A band-filling lower bound for the Kondo lattice model on the anisotropic triangular lattice at n = 7/4

Spin-½ electrons move on an infinite two-dimensional lattice. Each site i also has a localized spin ½, labelled i′. The bond vectors, in the lattice basis, are of two types:
  α (sides): (1,0), (0,1), with t = 1
  β (one diagonal): (1,1), with t = 0.8
Each site has six bonds.

  H = −Σ_bonds t T_ij + Σ_sites J_K S_i·S_i′,

with T_ij = Σ_σ (c†_iσ c_jσ + h.c.), n_i = n_i↑ + n_i↓ and S_i the spin at i. Here J_K = 2. There are n = 7/4 electrons per site, and e is the ground-state energy per site. How well does Pauli's principle for composite fermions bound e?

Bounds are rounded outwards (lower ones down, upper ones up). Gaps and percentages come from the printed numbers.

All sites are equivalent, so a ground state averaged over lattice symmetries and spin rotations has ⟨n_iσ⟩ = 7/8. Let F_i = (S_i′·σ)c_i, with σ the Pauli matrices, and y = S_i·S_i′. Summed over spin, c†F = 2y and F†F = (3/4)n_i − 2y. The mean anticommutators are 1 for c and 3/4 − 2⟨y⟩ for F, with no cross term, and ⟨y⟩ ≥ −3/16 makes the latter at most 9/8. For any μ and λ, H − (μ − 3λ/4)N is a quadratic form in (c, F), and each level ε of the hopping matrix gives it the block [[ε − μ, 0.5 + λ/2], [0.5 + λ/2, λ]]. Since 0 ≤ A†A ≤ {A, A†} for any sum A of these operators, the matching block of occupations lies between 0 and diag(1, 9/8). Its least energy f is the sum of the negative eigenvalues of that diagonal matrix times the form's block. They solve E² − τE + D = 0, with τ the product's trace and D its determinant. With both spins,
  e ≥ 1.75μ − 1.3125λ + 2 avg f(ε),
where avg is the mean over the levels.

The band is ε = −2 cos k₁ − 2 cos k₂ − 1.6 cos(k₁ + k₂). Let w sum the products of t over the walks of j steps from the origin to each site. By j:
    1: 1 on (−1,0), (0,−1), (0,1), (1,0); 0.8 on (−1,−1), (1,1). Σw² = 5.28.
    2: 5.28 on (0,0); 2 on (−1,−1), (−1,1), (1,−1), (1,1); 1.6 on (−2,−1), (−1,−2), (−1,0), (0,−1), (0,1), (1,0), (1,2), (2,1); 1 on (−2,0), (0,−2), (0,2), (2,0); 0.64 on (−2,−2), (2,2). Σw² = 69.1776.
    3: 12.84 on 4 sites; 11.136 on (−1,−1), (1,1); 9.6 on (0,0); 4.92 on 4 sites; 4.8 on 8 sites; 3 on 4 sites; 2.4 on 4 sites; 1.92 on 4 sites; 1 on 4 sites; 0.512 on (−3,−3), (3,3). Σw² ≈ 1359.1.
    4: 69.1776 on (0,0); 47.04 on (−1,−1), (1,1); 44.544 on 4 sites; 39.36 on (−1,1), (1,−1); 34.944 on 4 sites; 27.52 on 4 sites; 22.9984 on (−2,−2), (2,2); 12.8 on 4 sites; 11.68 on 4 sites; 11.648 on 4 sites; 9.6 on 4 sites; 7.68 on (−3,−3), (3,3); 6 on (−2,2), (2,−2); 4 on 4 sites; 3.84 on 4 sites; 3.2 on 4 sites; 2.048 on 4 sites; 1 on 4 sites; 0.4096 on (−4,−4), (4,4). Σw² ≈ 31705.
The moment M_j = avg ε^j is (−1)^j w at the start, and M_2j = Σw². These and longer walks give M_1 = 0, M_2 = 5.28, M_3 = −9.6, M_4 = 69.1776, M_5 = −253.44, M_6 ≈ 1359.1, M_7 ≈ −6215.7 and M_8 ≈ 31705. Numbers marked ≈ are rounded from exact fractions, which the later steps use.

A site's |t| add up to 5.6, so x = ε/5.6 lies in [−1, 1], and any polynomial p(x) ≤ f there gives a bound. It suffices that p ≤ 0, p ≤ τ and p² − τp + D ≥ 0, which exact root isolation confirms. The mean of x^j is M_j/5.6^j, shown rounded where it is long.
  μ = 4.7, λ = 0: τ = ε − 4.7, D = −0.28125, p = −0.761x² + 5.295x − 4.78, and 8.225 + 2(−4.78 − 0.761 × 33/196) gives e ≥ −1.5913.
  μ = 2.6, λ = −0.1: τ = ε − 2.7125, D = −0.1125ε + 207/3200, p = −1.814x⁴ − 2.423x³ − 0.708x² + 5.668x − 2.714, and 749/160 + 2(−2.714 − 0.708 × 33/196 − 2.423 × (−0.054665) − 1.814 × 0.070342) gives e ≥ −0.9755.
  μ = 2.7, λ = −0.1: τ = ε − 2.8125, D = −0.1125ε + 243/3200, p = −0.935x⁶ − 2.512x⁵ − 2.533x⁴ − 1.196x³ − 0.27x² + 5.573x − 2.815, and 777/160 + 2(−2.815 − 0.27 × 33/196 − 1.196 × (−0.054665) − 2.533 × 0.070342 − 2.512 × (−0.046019) − 0.935 × 0.044068) gives e ≥ −0.9415.
For the last, with each entry rounded from its exact value:
ε | τ | D | roots | f | p
−5.6 | −8.413 | 0.706 | −8.328, −0.085 | −8.413 | −8.418
−4.2 | −7.0125 | 0.5484 | −6.9334, −0.0791 | −7.0125 | −7.0138
−2.8 | −5.613 | 0.391 | −5.542, −0.071 | −5.613 | −5.614
−1.4 | −4.2125 | 0.2334 | −4.1563, −0.0562 | −4.2125 | −4.2141
0 | −2.8125 | 0.0759 | −2.7852, −0.0273 | −2.8125 | −2.8150
1.4 | −1.413 | −0.082 | −1.468, 0.056 | −1.468 | −1.470
2.8 | −0.013 | −0.239 | −0.495, 0.483 | −0.495 | −0.497
4.2 | 1.388 | −0.397 | −0.243, 1.631 | −0.243 | −0.856
5.6 | 2.788 | −0.554 | −0.186, 2.974 | −0.186 | −4.688

Upper bounds come from trial states. Uncorrelated sites, filled at random so as to minimize just the on-site terms, have energy −0.375. A Fermi sea among frozen local spins (a net spin of 0.38 per site) gives e ≤ −0.7093. Separate strips holding 2/3 of the bonds, in matrix-product states of bond dimension 120, give e ≤ −0.7701. A gap is the distance from a lower bound to −0.7701, relative to the energy −0.375 + 0.7701 = 0.3951 gained over the uncorrelated sites.

Higher degrees use longer walks:
highest degree allowed | μ | λ | lower bound | gap | seconds
2 | 4.7 | 0 | −1.5913 | 208% | 0.3
4 | 2.6 | −0.1 | −0.9755 | 52% | 0.2
6 | 2.7 | −0.1 | −0.9415 | 43% | 0.2
8 | 2.68 | −0.13 | −0.9327 | 41% | 0.2
12 | 2.67 | −0.14 | −0.9311 | 41% | 0.4
16 | 2.67 | −0.14 | −0.9306 | 41% | 0.7
24 | 2.67 | −0.14 | −0.9293 | 40% | 1

Bounding the two parts of H separately gives −0.6533 for the free band (at degree 24) and −0.375 for the on-site term, or −1.0283 together, a gap of 65%. The table's last row closes 38% of that. With λ = 0, which leaves out the identity for F†F, degree 24 gives −1.0394 in place of −0.9293.

Anderson's bound instead spreads one cell of H − μN over equivalent terms of an operator h on the sites 00 01 10 11, numbered from 1, and takes its lowest level over all particle numbers. Sites are named by position, so 10 is the site at (1,0). The best weights, at μ = 4.14, round to
  h = −2(T_12 + T_13 + T_24 + T_34)/4 − 0.8 T_14 + 2(S_2·S_2′ + S_3·S_3′)/2 − 1.6(n_1 + n_4)/2 − 2.54(n_2 + n_3)/2.
With 0, 1, 2, … electrons the lowest levels are about 0.00, −2.76, −5.17, −6.86, −7.97, −8.282, −8.282, −8.282, −8.280. The proved minimum gives e ≥ −8.2818 + 4.14 × 1.75 = −1.0368. A separate certificate, not shown, has less rounded coefficients, and its own minimum over all particle numbers gives −1.0362.
Below, n varies, and new upper bounds are from mean-field states.
n | separate parts | degree 24 | cluster | upper bound
1 | −3.3696 | −2.4786 | −2.9732 | −1.9169
5/4 | −2.7169 | −2.2095 | −2.6388 | −1.6640
3/2 | −1.9317 | −1.6615 | −1.9171 | −1.2457
7/4 | −1.0283 | −0.9293 | −1.0362 | −0.7701
The cluster never beats the degree-24 bound here.

Result: −0.9293 ≤ e ≤ −0.7701, a gap of 40%. The lower bound comes from band filling at degree 24, by a separate certificate that is not shown. The best mean-field energy found, −0.7093, is too high by 0.0608 to 0.2200.